Moment hierarchy for the spin-1/2 XY model in a field on the anisotropic triangular lattice, J = (0.5, 1), h = 2

Spins 1/2 with Pauli matrices X, Y, Z sit on the infinite anisotropic triangular lattice. Its 2D cell has one site (A), and A(0,1) is A shifted by (0,1) cells. Each cell's three bonds form two symmetry classes:
class 1, J₁ = 0.5: A–A(0,1), A–A(1,−1) (making a connected net)
class 2, J₂ = 1: A–A(1,0) (making chains)
H = Σ J (XᵢXⱼ + YᵢYⱼ) − h Σ Zᵢ counts each bond once, with h = 2. Bound the ground-state energy per site, e.

Bounds and proved ranges are rounded outwards (lower ends down, upper ends up), and a tiny safety margin can shift even round values. Gaps and percentages come from the printed numbers.

Let t₁, t₂ be the means of ⟨XX + YY⟩ over each class and m that of ⟨Z⟩ over the sites. Then e = t₁ + t₂ − 2m. Averaged over spin rotations about z, a bond has ⟨XX⟩ = ⟨YY⟩ = t/2. Squares give a first bound. Products are symmetrized, so that anticommuting strings cancel, and a string outside H is bounded by ±1.
Call A site 0 and A(0,1), A(0,−1), A(1,−1), A(−1,1), A(1,0), A(−1,0) sites 1 to 6, with T₁ = X₀X₁+X₀X₂+X₀X₃+X₀X₄+Y₀Y₁+Y₀Y₂+Y₀Y₃+Y₀Y₄, T₂ = X₀X₅+X₀X₆+Y₀Y₅+Y₀Y₆ and T₃ = Z₀. For V = −1.52 − 0.11 T₁ − 0.24 T₂ + T₃,
  0 ≤ V² = 2.3104 + 0.3344 T₁ + 0.7296 T₂ − 3.04 T₃ + 0.0121 T₁² + 0.0528 T₁T₂ − 0.22 T₁T₃ + 0.0576 T₂² − 0.48 T₂T₃ + T₃².
On average T₁ = 4t₁, T₂ = 2t₂, T₃ = m, T₁² ≤ 32 + 4t₂, T₁T₂ ≤ 8 + 4t₁, T₁T₃ = 0, T₂² ≤ 12, T₂T₃ = 0 and T₃² = 1, so 1.5488 t₁ + 1.5076 t₂ − 3.04 m ≥ −4.8112.
Multiplying by 0.6457 gives e ≥ −3.1066 + R, with the remainder R = −0.00007 t₁ + 0.02655 t₂ − 0.03708 m (rounded away from zero). Since t₁ ≤ 2, t₂ ≥ −2 and m ≤ 1, R ≥ −0.09032. So e ≥ −3.1970.

Any state bounds e from above. These repeat a unit along the given cell vectors, perhaps with commuting or disjoint gates on top, so that interval arithmetic can evaluate them on the infinite lattice.
optimized unit | repeated by | e ≤
seven unentangled spins | (3,1) (1,−2) | −2.0135
seven spins with 21 commuting gates exp(−iθSᶻSᶻ), one a bond, in local axes | (3,1) (1,−2) | −2.0198
one 16-site cluster | (4,−4) (2,2) | −2.0050
one 16-site cluster joined by four 4-site gates | (4,−4) (2,2) | −2.0055

The matrix ⟨P†Q⟩ over any list of operators is positive semidefinite in every state. A ground state averaged over symmetries keeps its energy, so entries can be equated under translations and 4 point operations, and many vanish or coincide by spin symmetries and time reversal. Optimizing over the remaining entries, or moments, is a semidefinite program, whose dual certificate is verified in interval arithmetic. The list is centred on A, with 1 included, and reach is the sum of an operator's sites' distances from the centre, in bonds. For example, with A, A(0,1), A(1,0), A(0,−1) as sites 0 to 3, the matrix's real part includes
P \ Q | X₀ | X₁ | X₂ | iZ₀Y₂ | iZ₀Y₃
X₀ | 1 | (1/2)t₁ | (1/2)t₂ | (1/2)t₂ | (1/2)t₁
X₁ | (1/2)t₁ | 1 | (1/2)t₁ | 0 | 0
X₂ | (1/2)t₂ | (1/2)t₁ | 1 | −⟨Z₀Z₂⟩ | 0
iZ₀Y₂ | (1/2)t₂ | 0 | −⟨Z₀Z₂⟩ | 1 | ⟨Y₂Y₃⟩
iZ₀Y₃ | (1/2)t₁ | 0 | 0 | ⟨Y₂Y₃⟩ | 1

rung | operators added (how many) | moments | e ≥ | relative gap to −2.0198 | uncertified t₁, t₂, m | seconds
1 | X, Y, Z to reach 1 (21); H's own bond strings to reach 1 (12) | 20 | −2.1711 | 7.5% | −0.35, −1.19, 0.32 | <0.1
2 | X, Y, Z to reach 3 (111); H's own bond strings to reach 4 (84) | 262 | −2.1710 | 7.5% | −0.35, −1.19, 0.32 | 0.2
3 | other Pauli strings on bonds to reach 2 (84) | 468 | −2.0595 | 2.0% | −0.14, −0.62, 0.65 | 0.4
4 | products of spins two steps apart to reach 2 (189) | 1122 | −2.0427 | 1.1% | −0.10, −0.49, 0.73 | 2
5 | other Pauli strings on bonds to reach 3 (210); three-spin products to reach 2 (405) | 2912 | −2.0378 | 0.89% | −0.09, −0.43, 0.76 | 21
Three-spin products live on connected triples.

Starting from rung 4's −2.0427, each group of operators is either dropped or extended by one shell, and the extensions' gains were used to choose rung 5:
operators | e ≥ if dropped | next reach (how many) | moments | e ≥ if extended
X, Y, Z | −2.0468 | 4 (183) | 1435 | −2.0422
H's own bond strings | −2.0601 | 5 (144) | 1454 | −2.0417
other Pauli strings on bonds | −2.0498 | 3 (210) | 1569 | −2.0411
products of spins two steps apart | −2.0595 | 3 (405) | 2040 | −2.0400
three-spin products | absent | 2 (405) | 2199 | −2.0390
Dropping H's own bond strings costs most, 0.0174 or 76% of that rung's gap. Of the extensions that were run, that of three-spin products gains most, 0.0037 or 16% of that rung's gap. Adding other Pauli strings on bonds gained 0.1115 at first, but only 0.0071 of that is lost by dropping them now.

Rung 5 raises the −3.1970 worked out above to −2.0378, with a separate certificate that isn't printed. So −2.0378 ≤ e ≤ −2.0198, which is 0.0063 to 0.0243 below the unentangled state's −2.0135. Diagonalizing 16 sites with periods (4,−4) (2,2) gives an uncertified −2.0165, which the upper bound rules out for the infinite lattice. Minimizing and maximizing a mean under rung 4 and e ≤ −2.0198 bounds it too.
symmetry-averaged mean | rung 5, uncertified | best trial state | proved range
t₁ | −0.091 | −0.064 | −0.197 to −0.023
t₂ | −0.435 | −0.270 | −0.804 to −0.135
m | 0.756 | 0.843 | 0.553 to 0.921
XX on A–A(1,1) (2 steps) | 0.125 | not run | 0.035 to 0.241
XX on A–A(1,−2) (2 steps) | 0.160 | not run | −0.139 to 0.314
XX on A–A(2,1) (3 steps) | −0.176 | not run | −0.309 to −0.057
XX on A–A(1,2) (3 steps) | 0.087 | not run | not run
XX on A–A(2,2) (4 steps) | −0.013 | not run | not run

At other values of h, rung 4 and a state with commuting gates, its repeating unit and angles chosen afresh for each row, give these bounds, beside the rung's uncertified means:
h | e ≥ | e ≤ | relative gap | t₁ | t₂ | m | XX on A–A(1,1)
0.5 | −1.4735 | −1.3082 | 13% | −0.19 | −1.23 | 0.12 | 0.17
1 | −1.5702 | −1.4372 | 9.3% | −0.17 | −1.13 | 0.27 | 0.18
1.5 | −1.7525 | −1.6677 | 5.1% | −0.14 | −0.92 | 0.46 | 0.18
2.5 | −2.5001 | −2.4999 | 0.0080% | 0.00 | 0.00 | 1.00 | 0.00
3 | −3.0001 | −2.9999 | 0.0067% | 0.00 | 0.00 | 1.00 | 0.00
4 | −4.0001 | −3.9999 | 0.0050% | 0.00 | 0.00 | 1.00 | 0.00